Six bosons on Haldane's sphere at 2l = 6 with V₀ repulsion

N = 6 bosons share the 7 orbitals of one Landau level on a sphere, a finite shell with l = 3. That is the value 2l = (3/2) N − 3 of Jain's ν = 2/3 state. With n_m the number of pairs of angular momentum 2l − m (m even), and Haldane's pseudopotentials V_m as coefficients,
H = n₀.
Bound the ground-state energy E.

Bounds are rounded outwards (lower ones down, upper ones up), and the certificate's constant down. Gaps come from the printed numbers.

The 4 numbers n_m ≥ 0 sum to 15. Spread evenly over the pair states they give 6.96, the mean energy of all 924 states. The occupations 2002002 of the L_z orbitals give E ≤ 3.90. An unrestricted condensate (40 ms) gives E ≤ 4.68. The best vector in 58 occupation states (8 ms) gives E ≤ 2.18. Gaps to the best upper bound are given as shares of the 4.78 gained below that mean.

Minimizing ⟨H⟩ over mean n_m, under conditions that every state obeys, bounds E from below. The rank-k density multipole has the square G_k = 6 + 2 Σ R_k(m) n_m ≥ 0, where the 6j symbol in R_k(m) = 7(−1)^m{3 3 6−m; 3 3 k} makes it a polynomial in x = (6 − m)(7 − m)/24 − 1: R₁ = x, R₂ = (24 x² + x − 8)/15.
The G_k with k ≤ 1 leave the bound at the trivial 0.
With G₁ and G₂ alone, the minimum 1.40 has n₀ = 108/77, n₂ = 126/11 and n₆ = 15/7, where R₂ ≈ 0.417, −0.500, 1.000 and G₁ = G₂ = 0. Dually, with rounded multipliers, every V_m ≥ 0.3116 + 0.7013 R₁ + 0.3896 R₂, and Σ R_k n_m ≥ −3, so E ≥ 15·0.3116 − 3·1.0909 ≥ 1.40.
Each row gives the bound, and the multipole that its minimum violates most, both from unrounded n_m.
conditions | E ≥ | gap | worst multipole | time
G_k, k ≤ 1 | 0.00 | 46% | G₂ = −7.6 | <1 ms
G_k, k ≤ 2 | 1.40 | 16% | all ≥ 0 | <1 ms

A rounded certificate for the full linear program subtracts
0.351 G₁ + 0.195 G₂
from H, leaving the constant −3.2760 and pair energies ≥ 0.3110. So E ≥ 15·0.3110 − 3.2760 ≥ 1.38. The best trial state's excess of 0.80 over that sits, by unrounded values, in G₂ (84%) and n₄ (15%), with the other 1% in smaller terms. The unrounded certificate, which isn't printed, proves the stronger 1.40.

In all, 1.40 ≤ E ≤ 2.18, with the lower bound from the unrounded certificate.

The mean n_m at each optimum, and the structure factor from all the unrounded n_m (uncertified):
m | x | spread evenly | linear program | best trial
0 | 0.75 | 6.96 | 1.40 | 2.18
2 | −0.17 | 4.82 | 11.45 | 9.44
4 | −0.75 | 2.68 | 0 | 1.27
6 | −1.00 | 0.54 | 2.14 | 2.11
G_k/6 for k = 1, …, 6, linear program: 0, 0, 1.00, 3.61, 1.27, 1.89.
Best trial: 0.00, 0.57, 1.01, 3.07, 1.29, 2.02.

With the same H and other fluxes:
2l | E ≥ | E ≤
4 | 3.85 | 3.86
5 | 2.38 | 3.28
6 | 1.40 | 2.18
7 | 0.64 | 1.80
The cusp E(5) + E(7) − 2E(6) lies between −1.34 and 2.28, which leaves its sign open.